A one-dimensional complex A₃BC with contact forces

The real line holds three bosons A of mass 2 and charge −1, one particle B of mass 2 and charge 1 and one particle C of mass 5 and charge 1. H = Σpᵢ²/2mᵢ + Σgᵢⱼδ(xᵢ − xⱼ) over ten pairs (ħ = 1), with the charges' products g(AA) = 1, g(AB) = −1, g(AC) = −1 and g(BC) = 1. Is A₃BC stable, and where is the bottom E of its spectrum?

Decimal bounds are rounded outwards (lower ones down, upper ones up). Percentages come from the printed bounds.

A pair of reduced mass μ has the cusp exp(−κ|x|), with κ = −μg: κ(AA) = −1 × 1 = −1, κ(AB) = 1 × 1 = 1, κ(AC) = 1 × 10/7 = 10/7 and κ(BC) = −1 × 10/7 = −10/7. So AB is bound at −½ × 1 × 1 = −1/2 and AC is bound at −½ × 10/7 × 1 = −5/7.

Hall–Post: the internal kinetic energy is the sum of the pairs' relative ones with weights (mᵢ + mⱼ)/13, and each weight divides that pair's energy. Dropping the AA and BC repulsion leaves E ≥ −3 × (1/2)/(4/13) − 3 × (5/7)/(7/13) = −3471/392 ≥ −8.8546.

Barta: E is at least the least Hψ/ψ of any positive ψ. The product ψ of the ten cusps cancels every δ, and decays in each gap at the rate a = Σκ of the pairs spanning it. With vᵢ = −∂ᵢ ln ψ/mᵢ, the ten orderings up to reflection have
ordering | a | v | Hψ/ψ = −Σ½mv²
AAABC | 3/7, 20/7, 51/7, 20/7 | −3/14, −17/14, −31/14, 31/14, 4/7 | −85/7
AAACB | 3/7, 20/7, 51/7, 11/7 | −3/14, −17/14, −31/14, 8/7, 11/14 | −505/49
AABAC | 3/7, 20/7, 3/7, 20/7 | −3/14, −17/14, 17/14, −17/14, 4/7 | −37/7
AABCA | 3/7, 20/7, 3/7, 3/7 | −3/14, −17/14, 17/14, 0, 3/14 | −149/49
AACAB | 3/7, 20/7, 0, 11/7 | −3/14, −17/14, 4/7, −11/14, 11/14 | −25/7
AACBA | 3/7, 20/7, 0, 3/7 | −3/14, −17/14, 4/7, −3/14, 3/14 | −17/7
ABAAC | 3/7, 0, 3/7, 20/7 | −3/14, 3/14, −3/14, −17/14, 4/7 | −17/7
ABACA | 3/7, 0, 3/7, 3/7 | −3/14, 3/14, −3/14, 0, 3/14 | −9/49
ACAAB | 3/7, 3/7, 0, 11/7 | −3/14, 0, 3/14, −11/14, 11/14 | −65/49
BAAAC | 11/7, 0, 3/7, 20/7 | −11/14, 11/14, −3/14, −17/14, 4/7 | −25/7
The least value, in AAABC, proves E ≥ −85/7 ≥ −12.1429. The rate between AB and A₂C is 0, so ψ is not normalizable and is no trial state.

The v need not be a gradient. Squaring ∂ᵢ + mᵢvᵢ proves E ≥ −max Σ½mv² whenever the separation speeds of two neighbours, before and after their exchange, add up to at least −2g: −2 for AA, 2 for AB, 2 for AC and −2 for BC. The optimum rounds to this, with v reversed and negated in mirror images.
ordering | v | Σ½mv²
AAABC | −0.01, −0.08, −1.08, 1.14, 0 | 2.4725
AAACB | 0, −0.24, −1.24, 0.59, 0 | 2.46545
AABAC | −0.15, −1.15, −0.05, −0.27, 0.64 | 2.4444
AABCA | 0, −0.98, 0.81, −0.26, 0.83 | 2.4744
AACAB | −0.17, −1.17, 0.04, 0.21, 1.01 | 2.466
AACBA | −0.13, −1.13, 0.42, −0.51, 0.69 | 2.471
ABAAC | −0.92, −0.47, 0.43, −0.57, 0.6 | 2.4771
ABACA | −0.98, −0.43, −0.22, 0.23, 1.06 | 2.44955
ACAAB | −0.85, −0.18, 0.61, −0.39, 1.06 | 2.4513
BAAAC | −0.77, 0.78, 0, −0.95, 0.38 | 2.4648
In AABCA, for instance, AA has 2 × (−0.98) = −1.96, AB has 1.79 + 0.21 = 2 with ABACA, BC has −1.07 − 0.93 = −2 with AACBA and CA has 1.09 + 0.91 = 2 with AABAC. Hence E ≥ −2.4771.

For an upper bound, let the rate in a gap depend freely on the two groups that it separates: a = 1.2 for A–A₂BC, 1.9 for B–A₃C, 2.9 for C–A₃B, 3.1 for A₂–ABC, 1.3 for AB–A₂C, 1.6 for AC–A₂B and 5.9 for BC–A₃.
ordering | probability, rounded to sum to 1 | v | Σ½mv² | contacts Σga
AAABC | 0.0122 | −0.6, −0.95, −1.4, 1.5, 0.58 | 6.314 | 1.2 + 3.1 − 5.9 + 2.9 = 1.3
AAACB | 0.0186 | −0.6, −0.95, −1.4, 0.8, 0.95 | 5.725 | 1.2 + 3.1 − 5.9 + 1.9 = 0.3
AABAC | 0.0450 | −0.6, −0.95, 0.75, −0.65, 0.58 | 3.089 | 1.2 − 3.1 − 1.6 − 2.9 = −6.4
AABCA | 0.1086 | −0.6, −0.95, 0.75, 0.08, 0.6 | 2.201 | 1.2 − 3.1 + 1.6 − 1.2 = −1.5
AACAB | 0.0844 | −0.6, −0.95, 0.36, −0.3, 0.95 | 2.579 | 1.2 − 3.1 − 1.3 − 1.9 = −5.1
AACBA | 0.1337 | −0.6, −0.95, 0.36, 0.05, 0.6 | 1.949 | 1.2 − 3.1 + 1.3 − 1.2 = −1.8
ABAAC | 0.1072 | −0.6, −0.05, −0.15, −0.65, 0.58 | 1.649 | −1.2 − 1.3 + 1.6 − 2.9 = −3.8
ABACA | 0.2590 | −0.6, −0.05, −0.15, 0.08, 0.6 | 0.7610 | −1.2 − 1.3 − 1.6 − 1.2 = −5.3
ACAAB | 0.1636 | −0.6, −0.08, 0.15, −0.3, 0.95 | 1.391 | −1.2 − 1.6 + 1.3 − 1.9 = −3.4
BAAAC | 0.0677 | −0.95, 0.3, −0.15, −0.65, 0.58 | 2.279 | −1.9 + 1.3 + 1.6 − 2.9 = −1.9
The unrounded entries give E ≤ −1.7701, and sums of 3, 8 and 24 such functions, with identical particles told apart and then symmetrized, give −1.8541, −1.9004 and −1.9225 (4.5 s).

Against E ≤ −1.9225, relative gaps are 361% for Hall–Post, 532% for Barta and 28% for the unrounded v, whose bound is −2.4644 (30 ms). Dropping the AA repulsion lowers that to −3.993. Dropping the BC repulsion lowers that to −3.016.

The same bound on the fragments gives thresholds of at least −1.9274 for A + A₂BC, at least −1.6195 for AB + A₂C, at least −1.6032 for AC + A₂B, at least −1.3557 for B + A₃C, at least −1.1558 for A₂ + ABC, at least −1.1472 for C + A₃B and 0 for BC + A₃. The upper bound is not below the value for A + A₂BC, so stability is left open.